Spin conditions in density-matrix bounds: HNB with B–N–H at 135°, (5e, 5o)

The model geometry is linear, with these bond lengths in Å: B–N 1.24; N–H 1.00. From there the angle B–N–H is set to 135°. H is the Coulomb Hamiltonian of 5 electrons in the 5 natural orbitals of a ²A′ CASSCF/cc-pVDZ solution, with 4 inner orbitals (4 a′) kept full. This finite model is defined by its integrals in double precision, and its lower bounds say nothing about the continuum.

Orbitals (Cs labels; main atomic weights):
1 (a′): in-plane π(B–N); N 2p 68%, B 2p 23%
2 (a″): π(B–N); N 2p 68%, B 2p 32%
3 (a′): on B; B 2s 52%, B 2p 45%
4 (a″): π*(B–N); B 2p 65%, N 2p 31%
5 (a′): in-plane π*(B–N); B 2p 66%, N 2p 23%

The determinant Φ with occupations |22100⟩ and unpaired spins up lies at −79.6399 hartree. E is H's lowest doublet eigenvalue, in millihartree (mEh) from there, and −E will be called the correlation energy. How much does each way of imposing the spin tighten the lower bound, and can the bounds order the doublet and the quartet of this H?

Energy bounds are rounded outwards (lower ones down, upper ones up). The gaps and percentages that follow come from the printed numbers.

⟨H⟩ is linear in the one- and two-electron density matrices (the moments), so its minimum under conditions that every state obeys is a lower bound, here certified in interval arithmetic. The minimizing moments are called the optimum. With annihilators a, occupations n = a†a and their total N, ⟨B†B⟩ ≥ 0 for any linear combination B of monomials aa (D), a†a† (Q) or a†a (G). For aaa (T1) or a†aa (T2), the three-electron terms cancel in ⟨B†B + BB†⟩ ≥ 0. T2′ is ⟨B†B + CC†⟩ ≥ 0, where C is of type a†aa and B adds single annihilators to it.

Full CI (39 ²A′ functions) gives a state Ψ with the leading weights |22100⟩ 0.941, |11111⟩ 0.018, |20120⟩ 0.014, |02102⟩ 0.014, |21110⟩ 0.0056, |12101⟩ 0.0028 and occupations 1.945, 1.945, 1.001, 0.056, 0.053. Ψ proves E ≤ −68.241 and is numerically exact, so a lower bound's gap to that is its own slack. The lowest quartet (⁴A′, led by |21110⟩ 0.636, |12101⟩ 0.334) is at most 229.704 and the lowest sextet (⁶A′, led by |11111⟩ 1.00) is at most 546.2.

With only ⟨X(N − 5)⟩ = 0, for X = 1 or a†a, every spin is admitted. ⟨X(S_z − 1/2)⟩ = 0 admits every S ≥ 1/2. ⟨S²⟩ = 3/4 can also be put on spin-averaged moments. One can also fix ⟨S²⟩ together with any S_z of the doublet. In the top component, S_z = 1/2, which is Ψ's and has 3 ↑ and 2 ↓ electrons, ⟨S₋S₊⟩ = 3/4 − 1/2×3/2 = 0, so ⟨XS₊⟩ = 0 as well.

Lower bounds on E, with gaps over the correlation energy:
imposed | moments | DQG | DQG+T1 | DQG+T1+T2′ | seconds | ⟨S²⟩ at DQG
no spin | 106 | −76.31 (12%) | −70.90 (3.9%) | −69.114 (1.3%) | 0.02/0.04/0.1 | 0.76
S², averaged | 106 | −76.30 (12%) | −70.39 (3.1%) | −69.108 (1.3%) | 0.02/0.03/0.1 | 0.75
S_z = 1/2 alone | 249 | −71.03 (4.1%) | −69.620 (2.0%) | −68.670 (0.63%) | 0.06/0.1/0.5 | 0.75
S², S_z = 1/2, S₊ | 249 | −70.99 (4.0%) | −69.613 (2.0%) | −68.641 (0.59%) | 0.06/0.1/0.5 | 0.75

The top component closes 66% of the averaged DQG gap.

Even in the top component, the DQG optimum violates T1, for example on orbitals 3 [on B] and 5 [in-plane π*(B–N)]. For B = a₅↓a₃↓a₃↑ (braces are anticommutators), {B†, B} = n₃↑n₃↓n₅↓ + (1−n₃↑)(1−n₃↓)(1−n₅↓) = 1 − n₃↑ − n₃↓ − n₅↓ + n₃↑n₃↓ + n₃↑n₅↓ + n₃↓n₅↓ has the rounded mean 0.000 in Ψ, but −0.003 in that optimum. Alone, this inequality gives E ≥ −70.89, closing 3.6% of the gap.

There too, the DQG optimum violates T2, for example on orbitals 1 [in-plane π(B–N)], 2 [π(B–N)], 3 [on B], 4 [π*(B–N)] and 5 [in-plane π*(B–N)]. Take B₁ = a†₃↑a₅↓a₄↓ and B₂ = a†₃↑a₂↓a₁↓.
rounded mean of | Ψ | DQG
{B₁†, B₁} = (1−n₃↑)n₄↓n₅↓ + n₃↑(1−n₄↓)(1−n₅↓) = n₃↑ − n₃↑n₄↓ − n₃↑n₅↓ + n₄↓n₅↓ | 0.9475 | 0.9488
{B₂†, B₂} = n₁↓n₂↓(1−n₃↑) + (1−n₁↓)(1−n₂↓)n₃↑ | 0.0038 | 0.0003
{B₁†, B₂} = [(1−n₃↑) + n₃↑]a†₄↓a†₅↓a₂↓a₁↓ = a†₄↓a†₅↓a₂↓a₁↓ | −0.0477 | −0.0517
In the last column the cross term's size exceeds the Cauchy–Schwarz limit √(0.9488×0.0003) = 0.0169. For B = B₁ + 12B₂, ⟨B†B + BB†⟩ = 0.9488 + 144×0.0003 − 24×0.0517 = −0.2488, against 0.3499 in Ψ. Alone, this 2×2 block gives E ≥ −70.94, closing 1.8% of the gap.

With averaged moments, the DQG optimum violates T1, for example on orbitals 3 [on B] and 5 [in-plane π*(B–N)]. For B = a₅↑a₃↓a₃↑, {B†, B} = n₃↑n₃↓n₅↑ + (1−n₃↑)(1−n₃↓)(1−n₅↑) = 1 − n₃↑ − n₃↓ − n₅↑ + n₃↑n₃↓ + n₃↑n₅↑ + n₃↓n₅↑ has the mean 0.001 in the averaged Ψ, but −0.005 in that optimum.

The quartet is bounded with averaged moments and ⟨S²⟩ = 15/4. With the top component's bounds and the two trial energies, that encloses its height above the doublet.
conditions | quartet ≥ | at least | at most
DQG | 149.4 | 149.4 − (−68.241) = 217.641 | 229.704 − (−70.99) = 300.694
DQG+T1 | 159.7 | 159.7 − (−68.241) = 227.941 | 229.704 − (−69.613) = 299.317
DQG+T1+T2′ | 159.9 | 159.9 − (−68.241) = 228.141 | 229.704 − (−68.641) = 298.345
DQG proves that the doublet is the lower of the two in these orbitals, and the last rung pins the splitting to a width of 70.204, or 24% of the trial energies' difference.